Order of two Bloch levels at Γ in an orthorhombic lattice with space group Pnma

A particle in the infinite continuum has H = −∇² + V, with

V = 0.6 C₁ + 0.6 C₂ − 0.6 C₃
C₁ = cos x cos z
C₂ = sin y sin z
C₃ = sin x sin y cos z

The coordinates are the phases bᵢ·r of the cell's reciprocal basis, so ∇² = ∂x² + 1.5∂y² + 0.5∂z², with energies in units of ħ²b₁²/2m. Reciprocal vectors G = (h, j, l) have integer entries, and |G|² = h² + 1.5j² + 0.5l².

At Bloch vector k = (0, 0, 0), sector A is even under (x, y, z) → (x, −y + π, z) and (x + π, −y + π, −z + π), and odd under (−x + π, y + π, z + π). Sector B is even under (x, −y + π, z) and (−x, y + π, −z), and odd under (−x + π, y + π, z + π). Bound their lowest levels, E_A and E_B, and Δ = E_B − E_A.

Bounds are rounded outwards (lower ones down, upper ones up). Percentages, and bounds on Δ for this V, come from the printed numbers.

Term by term V ≥ −(0.6×1 + 0.6×1 + 0.6×1) = −1.8, and subdividing the cell proves V ≥ v = −1.04.

Sector A has symmetrized waves of kinetic energy 0.5, 1.5, 1.5, …, of which nine are needed.

function | kinetic energy t | mean square
f₁ = sin z | 0.5 | 1/2
f₂ = sin x cos z | 1.5 | 1/4
f₃ = sin y | 1.5 | 1/2
f₄ = cos x sin y cos z | 3 | 1/8
f₅ = cos x sin 2z | 3 | 1/4
f₆ = sin y cos 2z | 3.5 | 1/4
f₇ = sin x sin y sin 2z | 4.5 | 1/8
f₈ = cos 2y sin z | 6.5 | 1/4
f₉ = sin x cos 2y cos z | 7.5 | 1/8

C₁f₁ = (1/2) f₅
C₂f₁ = (1/2) f₃ − (1/2) f₆
C₃f₁ = (1/2) f₇
Vf₁ = 0.3 f₃ + 0.3 f₅ − 0.3 f₆ − 0.3 f₇
C₁f₃ = f₄
C₂f₃ = (1/2) f₁ − (1/2) f₈
C₃f₃ = (1/2) f₂ − (1/2) f₉
Vf₃ = 0.3 f₁ − 0.3 f₂ + 0.6 f₄ − 0.3 f₈ + 0.3 f₉

So f₁ has energy θ = 0.5, and squared couplings (after normalization) w₃ = 0.3² = 0.09, w₅ = 0.3²/2 = 0.045, w₆ = 0.3²/2 = 0.045 and w₇ = 0.3²/4 = 0.0225. Orthogonal to f₁ and f₃, H ≥ t + v ≥ 1.5 − 1.04 = 0.46. So E = 0.326 is a lower bound if the Schur complement of H − E on f₁ and f₃ is nonnegative. Each other function lowers that by at most the product of its couplings over t + v − E, which leaves 1/2 × [[a, b], [b, c]], with
a = 0.174 − 0.045/1.634 − 0.045/2.134 − 0.0225/3.134 ≥ 0.1181
c = 1.174 − 0.045/0.134 − 0.09/1.634 − 0.045/5.134 − 0.0225/6.134 ≥ 0.7706
b = 0.3
As a > 0 and ac ≥ b², E_A ≥ 0.326. From above, f₁ + u f₃ has energy (0.5 + 0.6 u + 1.5 u²)/(1 + u²), and u = −0.28 gives E_A ≤ 0.417.

Sector B starts at t = 0.5, 1, 1.5, …, of which nine are needed.

function | t | mean square
g₁ = cos z | 0.5 | 1/2
g₂ = cos x | 1 | 1/2
g₃ = sin x sin y | 2.5 | 1/4
g₄ = cos x sin y sin z | 3 | 1/8
g₅ = cos x cos 2z | 3 | 1/4
g₆ = sin y sin 2z | 3.5 | 1/4
g₇ = cos 2x cos z | 4.5 | 1/4
g₈ = sin x sin y cos 2z | 4.5 | 1/8
g₉ = sin 2x sin y cos z | 6 | 1/8

C₁g₁ = (1/2) g₂ + (1/2) g₅
C₂g₁ = (1/2) g₆
C₃g₁ = (1/2) g₃ + (1/2) g₈
Vg₁ = 0.3 g₂ − 0.3 g₃ + 0.3 g₅ + 0.3 g₆ − 0.3 g₈
C₁g₂ = (1/2) g₁ + (1/2) g₇
C₂g₂ = g₄
C₃g₂ = (1/2) g₉
Vg₂ = 0.3 g₁ + 0.6 g₄ + 0.3 g₇ − 0.3 g₉

Here θ = 0.5, and w₂ = 0.3² = 0.09, w₃ = 0.3²/2 = 0.045, w₅ = 0.3²/2 = 0.045, w₆ = 0.3²/2 = 0.045 and w₈ = 0.3²/4 = 0.0225. Keeping g₁ and g₂, with E = 0.27 below 1.5 − 1.04:
a = 0.23 − 0.045/1.19 − 0.045/1.69 − 0.045/2.19 − 0.0225/3.19 ≥ 0.1379
c = 0.73 − 0.09/1.69 − 0.045/3.19 − 0.0225/4.69 ≥ 0.6578
b = 0.3
As a > 0 and ac ≥ b², E_B ≥ 0.27. From above, g₁ + u g₂ has energy (0.5 + 0.6 u + u²)/(1 + u²), and u = −0.47 gives E_B ≤ 0.360.

So far −0.147 ≤ Δ ≤ 0.034, which leaves the order open. Now let P project on a sector's n functions of least kinetic energy, listed above or not. Ritz's upper bound ignores the rest. Schur's lower bound keeps the couplings to them, but lowers V to −1.04 among them. Aronszajn's lowers W = V + 1.04 ≥ 0 to WP(PWP)⁻¹PW, and also bounds the second level, which Temple's inequality needs.

sector | n | Ritz (upper) | Schur | Aronszajn | Temple | (upper − best lower)/splitting | time
A | 1 | 0.50 | 0.15 | 0.20 | no bound | 412% | 4 ms
A | 3 | 0.414 | 0.356 | 0.360 | 0.273 | 74% | 4 ms
A | 7 | 0.3828 | 0.3736 | 0.3739 | 0.3480 | 12% | 4 ms
A | 16 | 0.37591 | 0.37557 | 0.37557 | 0.37342 | 0.47% | 5 ms
A | 39 | 0.3756164 | 0.3756151 | 0.3756151 | 0.3755980 | 0.0018% | 7 ms
B | 1 | 0.50 | −0.19 | −0.11 | no bound | 837% | 4 ms
B | 3 | 0.360 | 0.268 | 0.279 | 0.120 | 111% | 5 ms
B | 7 | 0.3103 | 0.3005 | 0.3009 | 0.2652 | 13% | 5 ms
B | 16 | 0.30289 | 0.30273 | 0.30273 | 0.30137 | 0.22% | 6 ms
B | 36 | 0.3027552 | 0.3027537 | 0.3027537 | 0.3027311 | 0.0021% | 8 ms

Hence −0.0728627 ≤ Δ ≤ −0.0728599, and B is lower. Among all the levels at this k (uncertified), E_A is band 3 and E_B is band 2.

First-order perturbation theory gives Δ = 0, missing the splitting. Second order gives 0.5 − 0.09/1 − 0.045/2.5 − 0.045/3 − 0.0225/4 ≈ 0.3714 for A, which is provably too low, by about 5.8% of |Δ|. For B it gives 0.5 − 0.09/0.5 − 0.045/2 − 0.045/2.5 − 0.045/3 − 0.0225/4 ≈ 0.2589, which is provably too low, by about 60% of |Δ|.

By Hellmann–Feynman, ⟨C⟩ is a level's slope in that term's amplitude. Every term has mean 0 in f₁ and g₁. The means in the converged states are uncertified, and the last column is proved.

term | mean in state A | in state B | Δ without the term
C₁ | −0.06 | −0.43 | [0.0615, 0.0616]
C₂ | −0.31 | −0.06 | [−0.156, −0.155]
C₃ | 0.03 | 0.08 | [−0.0584, −0.0583]

Removing C₁ reverses the order.